Six strictly correlated electrons in a dome-shaped dot with a dome-shaped core

In the continuous plane, six electrons have a density ρ that is the sum of a part ∝ √(1 − r²/4) for r < 2, holding 1, and a part ∝ √(1 − r²/36) for r < 6, holding 5. Pairs at distance d repel with w = 1/d. V is the least mean repulsion of any plan, a joint distribution of the 6 positions with density ρ.

Bounds on V are rounded outwards (lower ones down, upper ones up), and percentages come from the printed numbers unless stated otherwise.

A first bound uses only ∫r²ρ = 1·1.6 + 5·14.4 = 73.6. As Σ_{i<j} d² = 6Σ|r_i|² − |Σr_i|², the mean d² of the 15 pairs is at most (2/5)·73.6 = 29.44, and since w is falling and convex in d², V is at least 15 times w at that d²: V ≥ 2.76.

Upper bounds. The mean number N(r) within r is 1, 2, … at r = 1.37, 2.23, 3.22, 4.06, 4.87. Cut ρ into 2400 thin annuli of equal weight, deal them into 400 equally likely configurations, optimize each one's angles and rotate it at random. Placing electrons at N(r) = t, 1 + t, 2 + t, … for 0 < t < 1 gives V ≤ 3.3818, the zigzag t, 2 − t, 2 + t, 4 − t, 4 + t, … gives 3.3489, and annealing the deal gives 3.3426 (5 s).

Lower bounds. Suppose w ≥ g = u(r) + u(r′) + Σ_{l≤L} K_l(r, r′) cos lθ at all radii and mutual angles θ, where each kernel K_l is positive semidefinite. Summed over all pairs and self-pairs, its term is a sum of squared multipole moments, which average at least those of ρ (zero for l > 0). So V ≥ 5∫ρu + ½∬ρρK₀ − ½Σ∫ρK_l(r, r). A semidefinite program finds g in 18 radial splines, and interval arithmetic checks it everywhere, lowering it slightly where needed. Gaps to the best plan are relative to its repulsion:
L | unknowns | V ≥ | gap | time | g at r = r′ = 3.2
0 | 171 | 2.6878 | 20% | 4 s | 0.156
1 | 342 | 3.2213 | 3.6% | 6 s | 0.217 + 0.079 cos θ
2 | 513 | 3.3282 | 0.43% | 7 s | 0.249 + 0.121 cos θ + 0.028 cos 2θ
3 | 684 | 3.3385 | 0.12% | 6 s | 0.263 + 0.142 cos θ + 0.043 cos 2θ + 0.008 cos 3θ
4 | 855 | no gain | 0.12% | 7 s | 0.263 + 0.142 cos θ + 0.043 cos 2θ + 0.008 cos 3θ
Terms of g under 0.0005 in size are left out.

So 3.3385 ≤ V ≤ 3.3426. What follows is uncertified. In the best plan, multipole fluctuations account for 9% of the unrounded gap (l = 0), 12% (l = 1), 6% (l = 2) and 3% (l = 3). The rest is any other l, w − g on the plan's pairs, and discretization.

The bound's derivative approximates the Kantorovich potential v = δV/δρ; a trap −v would balance the repulsion. The last three columns are averages over the best plan, for an electron at r and for the count within r:
r | N(r) | ρ | v − v(5.6) | r² × outward force | distance to nearest neighbour | count's variance
0.59 | 0.20 | 0.18 | 0.938 | 0.04 | 2.7 | 0.16
1 | 0.56 | 0.17 | 0.883 | 0.16 | 2.6 | 0.25
1.5 | 1.17 | 0.14 | 0.789 | 0.46 | 2.7 | 0.28
1.9 | 1.70 | 0.10 | 0.700 | 0.81 | 2.7 | 0.43
2.5 | 2.24 | 0.060 | 0.563 | 1.40 | 2.8 | 0.40
3 | 2.75 | 0.057 | 0.452 | 1.96 | 3.3 | 0.34
3.5 | 3.32 | 0.054 | 0.348 | 2.49 | 3.5 | 0.34
3.9 | 3.81 | 0.050 | 0.270 | 2.86 | 3.6 | 0.46
4.3 | 4.30 | 0.046 | 0.198 | 3.21 | 3.7 | 0.73
4.8 | 4.92 | 0.040 | 0.115 | 3.63 | 4.0 | 0.32
5.2 | 5.38 | 0.033 | 0.0551 | 3.91 | 4.1 | 0.24
5.6 | 5.77 | 0.024 | 0 | 4.12 | 4.4 | 0.18

How closely the rounded series for g follow w at r = r′ = 3.2:
θ | w | L = 1 | L = 2 | L = 4
15° | 1.197 | 0.293 | 0.390 | 0.443
30° | 0.604 | 0.285 | 0.368 | 0.407
45° | 0.408 | 0.273 | 0.335 | 0.358
60° | 0.312 | 0.257 | 0.296 | 0.305
75° | 0.257 | 0.237 | 0.256 | 0.257
90° | 0.221 | 0.217 | 0.221 | 0.220
105° | 0.197 | 0.197 | 0.193 | 0.195
120° | 0.180 | 0.178 | 0.175 | 0.179
150° | 0.162 | 0.149 | 0.158 | 0.162
180° | 0.156 | 0.138 | 0.156 | 0.156

Each program's dual is a relaxed pair distribution. In any plan 6 + 2⟨Σ_{i<j} cos lθ⟩ is a mean square, but these distributions need to keep it nonnegative only for l ≤ L:
l | L = 1 | L = 2 | L = 4 | plan
1 | 0.3 | 0.2 | 0.2 | 0.1
2 | −17 | 1.4 | 1.9 | 2.0
3 | 19 | −9 | 0.3 | 0.2
4 | 18 | 20 | 10 | 12
5 | −6 | 2.1 | 7 | 5
6 | 2.6 | 10 | 8 | 10

Some of the plan's configurations, as radii and angles from the outermost, with their repulsion before rounding:
4.4 at 0°, 4.0 at 141°, 3.9 at 219°, 2.6 at 66°, 2.6 at 295°, 0.42 at 178°: repulsion 3.41
5.5 at 0°, 4.1 at 136°, 4.1 at 226°, 2.3 at 57°, 2.2 at 304°, 0.73 at 179°: repulsion 3.33
5.6 at 0°, 4.5 at 158°, 3.6 at 250°, 2.8 at 74°, 1.6 at 330°, 0.95 at 174°: repulsion 3.32
5.3 at 0°, 4.9 at 167°, 3.5 at 261°, 2.9 at 82°, 1.4 at 344°, 1.1 at 178°: repulsion 3.32
5.2 at 0°, 5.0 at 172°, 3.4 at 265°, 3.0 at 85°, 1.3 at 350°, 1.2 at 179°: repulsion 3.32